A lower bound worked in full for ClPO with P–O at 2.5 Å, (4e, 4o)

The model geometry is Cs, with these bond lengths in Å: P–O 1.48; P–Cl 2.08. Angle: Cl–P–O 110°. From there P–O is set to 2.5 Å, the pieces moving rigidly. H is the Coulomb Hamiltonian of 4 electrons in the 4 natural orbitals of a ¹A′ CASSCF/cc-pVDZ solution, with 18 inner orbitals (15 a′, 3 a″) kept full.

Orbitals (Cs labels; main atomic weights):
1 (a′): σ(P–O); O 2p 58%, P 3p 40%
2 (a″): π(P–O); O 2p 53%, P 3p 45%
3 (a″): π*(P–O); P 3p 50%, O 2p 48%
4 (a′): σ*(P–O); P 3p 54%, O 2p 41%

With E_pq = Σ_σ a†_pσ a_qσ, and leaving out the constant energy of the nuclei and inner orbitals, H = Σ h_pq E_pq + ½ Σ (pq|rs)(E_pq E_rs − δ_qr E_ps). The integrals below, rounded to whole millihartrees (mEh), define this finite model, whose lower bounds say nothing about the continuum. Those not related to them by permutation symmetry are zero.
h₁₁ = −1624, h₂₂ = −1512, h₃₃ = −1460, h₄₄ = −1435, h₁₄ = 324, h₂₃ = −353
(11|11) = 450, (22|22) = 407, (33|33) = 411, (44|44) = 439, (11|22) = 393, (11|33) = 390, (11|44) = 436, (22|33) = 408, (22|44) = 388, (33|44) = 389
(12|12) = 18, (13|13) = 15, (14|14) = 194, (23|23) = 211, (24|24) = 17, (34|34) = 18
(11|14) = −121, (11|23) = 116, (12|13) = 7, (12|24) = −5, (12|34) = −17, (13|24) = −15, (13|34) = −5, (14|22) = −93, (14|23) = −171, (14|33) = −85, (14|44) = −90, (22|23) = 108, (23|33) = 98, (23|44) = 86, (24|34) = 3

Enclose its lowest singlet energy E by a trial state and a certificate short enough to check.

Energy bounds are rounded outwards (lower ones down, upper ones up), and floors on eigenvalues and the certificate's constant are rounded down. Gaps come from the printed energies.

The determinant Φ with occupations |2200⟩ has E₀ = 2h₁₁ + 2h₂₂ + (11|11) + (22|22) + 4(11|22) − 2(12|12) = −3879. These orthogonal functions have its spin:
E₃₂²Φ/2, with coupling to Φ (23|23) = 211, lies −2h₂₂ + 2h₃₃ − (22|22) + (33|33) − 4(11|22) + 4(11|33) + 2(12|12) − 2(13|13) = 102 above it
E₄₁²Φ/2, with coupling to Φ (14|14) = 194, lies −2h₁₁ + 2h₄₄ − (11|11) + (44|44) − 4(11|22) + 4(22|44) + 2(12|12) − 2(24|24) = 349 above it
E₃₁²E₄₂²Φ/4, with coupling to Φ 0
E₃₁E₄₂Φ, with squared norm 4 and coupling to Φ 4(13|24) − 2(14|23) = 282
On Φ and these, H − E₀ has the lower triangle [0; 211, 102; 194, 0, 349; 0, 194, 211, 459; 282, 376, 376, 282, 254]. The coefficients 1, −0.9, −0.52, 0.35, 0.12 give E ≤ −3879 − 580.4821/2.2605 ≤ −4135.79. Full CI, which is numerically exact, gives E ≤ −4150.233, so the correlation energy E₀ − E is 271.233 mEh.

On 4 electrons, H is a sum over pairs of K = (h + h′)/3 + v, where h and h′ act on the pair's two electrons and v is their repulsion. A singlet has on average 3 singlet and 3 triplet pairs. Each costs at least K's lowest eigenvalue for its spin (the D condition). The normalized pair 11 has 2×(−1624)/3 + 450 = −632.7, and 12 has (−1624 − 1512)/3 + 393 ± 18. Here are K's blocks, as rounded lower triangles, each with a floor on its eigenvalues that was proved by exact elimination.
Singlet 11, 14, 22, 23, 33, 44: [−632.7; −18.4, −389.7; 18.0, −7.1, −601.0; 9.9, −32.0, −13.7, −371.7; 15.0, −7.1, 211.0, −27.8, −562.3; 194.0, 25.5, 17.0, 4.2, 18.0, −517.7] ≥ −794.1
Singlet 12, 13, 24, 34: [−634.3; 5.3, −623.0; 10.0, −188.0, −577.3; −186.0, 18.0, −28.7, −558.0] ≥ −793.4
Triplet 12, 13, 24, 34: [−670.3; −8.7, −653.0; −20.0, 154.0, −611.3; 156.0, −28.0, −34.7, −594.0] ≥ −795.4
Triplet 14, 23: [−777.7; −2.0, −793.7] ≥ −794.0
So E ≥ −3×794.1 − 3×795.4 = −4768.5, a gap of 228% of the correlation energy.

Holes give the Q condition. The full shell has the Fock elements F₁₁ = −1624 + 450 + 2×393 − 18 + 2×390 − 15 + 2×436 − 194 = 1037, F₂₂ = −1512 + 407 + 2×393 − 18 + 2×408 − 211 + 2×388 − 17 = 1027, F₃₃ = −1460 + 411 + 2×390 − 15 + 2×408 − 211 + 2×389 − 18 = 1081, F₄₄ = −1435 + 439 + 2×436 − 194 + 2×388 − 17 + 2×389 − 18 = 1201, F₁₄ = −233 and F₂₃ = 247, and the energy tr(h + F) = −1685. Its 4 holes have −F for h and the same repulsion, and form 3 singlet and 3 triplet pairs.
Singlet 11, 14, 22, 23, 33, 44: [−241.3; −61.3, −116.0; 18.0, −7.1, −277.7; 9.9, −32.0, 36.3, −83.7; 15.0, −7.1, 211.0, 22.2, −309.7; 194.0, −17.4, 17.0, 4.2, 18.0, −361.7] ≥ −507.9
Singlet 12, 13, 24, 34: [−277.0; 40.7, −301.0; −20.3, −188.0, −337.7; −186.0, −12.3, 6.7, −353.7] ≥ −512.8
Triplet 12, 13, 24, 34: [−313.0; 26.7, −331.0; 10.3, 154.0, −371.7; 156.0, 2.3, 0.7, −389.7] ≥ −515.9
Triplet 14, 23: [−504.0; −2.0, −505.7] ≥ −507.1
So E ≥ −1685 − 3×512.8 − 3×515.9 = −4771.1, a gap of 229%.

Subtracting squares first does better. Let γ_pq = ⟨E_pq⟩ and Γ_pq,rs = Σ_στ ⟨a†_pσ a†_qτ a_sτ a_rσ⟩ = Γ_qp,sr = Γ_rs,pq in a real state, so that ⟨H⟩ = Σ h_pq γ_pq + ½ Σ (pr|qs) Γ_pq,rs. ‖B‖² is ⟨B†B⟩ summed over any spin components, and P†_pq = a†_p↑a†_q↓ + a†_q↑a†_p↓ (one term if p = q).
s₁ = ‖E₁₄ − 0.74E₂₃ − 0.69E₃₂ + 0.54E₄₁‖² = 0.2916γ₁₁ + 0.4761γ₂₂ + 0.5476γ₃₃ + γ₄₄ + 1.2916Γ₁₄,₄₁ + 1.0237Γ₂₃,₃₂ + 1.08Γ₁₁,₄₄ − 2.1792Γ₁₂,₄₃ − 2.2252Γ₁₃,₄₂ + 1.0212Γ₂₂,₃₃
s₂ = ‖E₂₃ + 0.56E₃₂ − 0.55E₄₄ − 0.29E₄₁‖² = 0.0841γ₁₁ + 0.3136γ₂₂ + γ₃₃ + 0.3025γ₄₄ + 0.319γ₁₄ + 0.0841Γ₁₄,₄₁ + 1.3136Γ₂₃,₃₂ + 0.3025Γ₄₄,₄₄ − 0.58Γ₁₂,₄₃ − 0.3248Γ₁₃,₄₂ + 0.319Γ₁₄,₄₄ + 1.12Γ₂₂,₃₃ − 1.716Γ₂₄,₃₄
s₃ = ‖P†₁₁ − 0.69P†₁₄ + 0.44P†₄₄ + 0.19P†₂₃‖² = 2.218 − 1.4761γ₁₁ − 0.0361γ₂₂ − 0.0361γ₃₃ − 0.6697γ₄₄ + 1.9872γ₁₄ + 0.5Γ₁₁,₁₁ + 0.4761Γ₁₄,₁₄ + 0.4761Γ₁₄,₄₁ + 0.0361Γ₂₃,₂₃ + 0.0361Γ₂₃,₃₂ + 0.0968Γ₄₄,₄₄ − 1.38Γ₁₁,₁₄ + 0.38Γ₁₁,₂₃ + 0.44Γ₁₁,₄₄ − 0.2622Γ₁₄,₂₃ − 0.2622Γ₁₄,₃₂ − 0.6072Γ₁₄,₄₄ + 0.1672Γ₂₃,₄₄
s₄ = ‖P†₂₃ + 0.59P†₂₂ + 0.59P†₃₃‖² = 2.6962 − 1.3481γ₂₂ − 1.3481γ₃₃ − 2.36γ₂₃ + 0.17405Γ₂₂,₂₂ + Γ₂₃,₂₃ + Γ₂₃,₃₂ + 0.17405Γ₃₃,₃₃ + 1.18Γ₂₂,₂₃ + 0.3481Γ₂₂,₃₃ + 1.18Γ₂₃,₃₃
s₅ = ‖E₁₂ − 0.69E₄₃ + 0.55E₂₁‖² = 0.3025γ₁₁ + γ₂₂ + 0.4761γ₃₃ + 1.3025Γ₁₂,₂₁ + 0.4761Γ₃₄,₄₃ + 1.1Γ₁₁,₂₂ − 1.38Γ₁₃,₂₄ − 0.759Γ₁₄,₂₃
s₆ = ‖P†₁₃ − 0.59P†₂₄ + 0.39P†₁₂‖² = 3.0004 − 1.1521γ₁₁ − 0.5002γ₂₂ − γ₃₃ − 0.3481γ₄₄ + 0.4602γ₁₄ − 0.78γ₂₃ + 0.1521Γ₁₂,₁₂ + 0.1521Γ₁₂,₂₁ + Γ₁₃,₁₃ + Γ₁₃,₃₁ + 0.3481Γ₂₄,₂₄ + 0.3481Γ₂₄,₄₂ + 0.78Γ₁₂,₁₃ − 0.4602Γ₁₂,₂₄ + 0.78Γ₁₂,₃₁ − 0.4602Γ₁₂,₄₂ − 1.18Γ₁₃,₂₄ − 1.18Γ₁₃,₄₂

In ⟨H⟩ − 135.9s₁ − 27s₂ − 52s₃ − 16.6s₄ − 5.1s₅ − 14.9s₆, these coefficients change:
constant: −2.218×52 − 2.6962×16.6 − 3.0004×14.9 ≥ −204.8
γ₁₁: −1624 − 0.2916×135.9 − 0.0841×27 + 1.4761×52 − 0.3025×5.1 + 1.1521×14.9 ≈ −1573.52
γ₂₂: −1512 − 0.4761×135.9 − 0.3136×27 + 0.0361×52 + 1.3481×16.6 − 5.1 + 0.5002×14.9 ≈ −1558.56
γ₃₃: −1460 − 0.5476×135.9 − 27 + 0.0361×52 + 1.3481×16.6 − 0.4761×5.1 + 14.9 ≈ −1524.69
γ₄₄: −1435 − 135.9 − 0.3025×27 + 0.6697×52 + 0.3481×14.9 ≈ −1539.06
γ₁₄: 648 − 0.319×27 − 1.9872×52 − 0.4602×14.9 ≈ 529.2
γ₂₃: −706 + 2.36×16.6 + 0.78×14.9 ≈ −655.2
Γ₁₁,₁₁: 225 − 0.5×52 = 199
Γ₁₂,₁₂: 393 − 0.1521×14.9 ≈ 390.73
Γ₁₂,₂₁: 18 − 1.3025×5.1 − 0.1521×14.9 ≈ 9.09
Γ₁₃,₁₃: 390 − 14.9 = 375.1
Γ₁₃,₃₁: 15 − 14.9 = 0.1
Γ₁₄,₁₄: 436 − 0.4761×52 ≈ 411.24
Γ₁₄,₄₁: 194 − 1.2916×135.9 − 0.0841×27 − 0.4761×52 ≈ −8.56
Γ₂₂,₂₂: 203.5 − 0.17405×16.6 ≈ 200.61
Γ₂₃,₂₃: 408 − 0.0361×52 − 16.6 ≈ 389.52
Γ₂₃,₃₂: 211 − 1.0237×135.9 − 1.3136×27 − 0.0361×52 − 16.6 ≈ 17.93
Γ₂₄,₂₄: 388 − 0.3481×14.9 ≈ 382.81
Γ₂₄,₄₂: 17 − 0.3481×14.9 ≈ 11.81
Γ₃₃,₃₃: 205.5 − 0.17405×16.6 ≈ 202.61
Γ₃₄,₄₃: 18 − 0.4761×5.1 ≈ 15.57
Γ₄₄,₄₄: 219.5 − 0.3025×27 − 0.0968×52 ≈ 206.3
Γ₁₁,₁₄: −242 + 1.38×52 = −170.24
Γ₁₁,₂₂: 18 − 1.1×5.1 = 12.39
Γ₁₁,₂₃: 14 − 0.38×52 = −5.76
Γ₁₁,₄₄: 194 − 1.08×135.9 − 0.44×52 ≈ 24.35
Γ₁₂,₁₃: 232 − 0.78×14.9 ≈ 220.38
Γ₁₂,₂₄: −10 + 0.4602×14.9 ≈ −3.14
Γ₁₂,₃₁: 14 − 0.78×14.9 ≈ 2.38
Γ₁₂,₄₂: −186 + 0.4602×14.9 ≈ −179.14
Γ₁₂,₄₃: −342 + 2.1792×135.9 + 0.58×27 ≈ −30.19
Γ₁₃,₂₄: −34 + 1.38×5.1 + 1.18×14.9 = −9.38
Γ₁₃,₄₂: −342 + 2.2252×135.9 + 0.3248×27 + 1.18×14.9 ≈ −13.24
Γ₁₄,₂₃: −34 + 0.2622×52 + 0.759×5.1 ≈ −16.49
Γ₁₄,₃₂: −30 + 0.2622×52 ≈ −16.37
Γ₁₄,₄₄: −180 − 0.319×27 + 0.6072×52 ≈ −157.04
Γ₂₂,₂₃: 216 − 1.18×16.6 ≈ 196.41
Γ₂₂,₃₃: 211 − 1.0212×135.9 − 1.12×27 − 0.3481×16.6 ≈ 36.2
Γ₂₃,₃₃: 196 − 1.18×16.6 ≈ 176.41
Γ₂₃,₄₄: 6 − 0.1672×52 ≈ −2.69
Γ₂₄,₃₄: 172 + 1.716×27 ≈ 218.33
Sharing each, unrounded, among its equal moments gives new integrals, and a new K.
Singlet 11, 14, 22, 23, 33, 44: [−651.01; 4.35, −634.84; 12.39, −7.07, −637.82; −4.07, −16.43, −15.55, −620.29; 15.00, −7.07, 36.20, −29.69, −611.24; 24.35, 13.69, 17.00, −1.91, 18.00, −613.44] ≥ −663.89
Singlet 12, 13, 24, 34: [−644.20; 2.18, −657.54; −2.94, −11.31, −637.91; −30.09, −1.80, 2.97, −616.68] ≥ −663.75
Triplet 12, 13, 24, 34: [−662.38; −0.20, −657.74; −0.20, 1.93, −661.54; 0.09, −8.20, −3.03, −647.82] ≥ −662.51
Triplet 14, 23: [−617.73; −0.06, −656.16] ≥ −656.17
So E ≥ −204.8 − 3×663.89 − 3×662.51 = −4184.00, a gap of 12%, and with the short trial state −4184.00 ≤ E ≤ −4135.79.

What each square buys, with the weights optimized afresh each time:
square | E ≥ with those up to it | E ≥ with all but it
s₁ | −4267.9 | −4744
s₂ | −4261.2 | −4216.6
s₃ | −4228.4 | −4256.1
s₄ | −4214.5 | −4215.1
s₅ | −4195.8 | −4203.6
s₆ | −4183.7 | −4195.8

A semidefinite program over all squares of aa, a†a† and a†a (DQG) certifies −4156.48 (a gap of 2.3%, in 0.02 s). Adding T1 and T2′, the sums of two squares of cubic operators whose three-electron terms cancel, gives −4151.570 (a gap of 0.49%, in 0.07 s).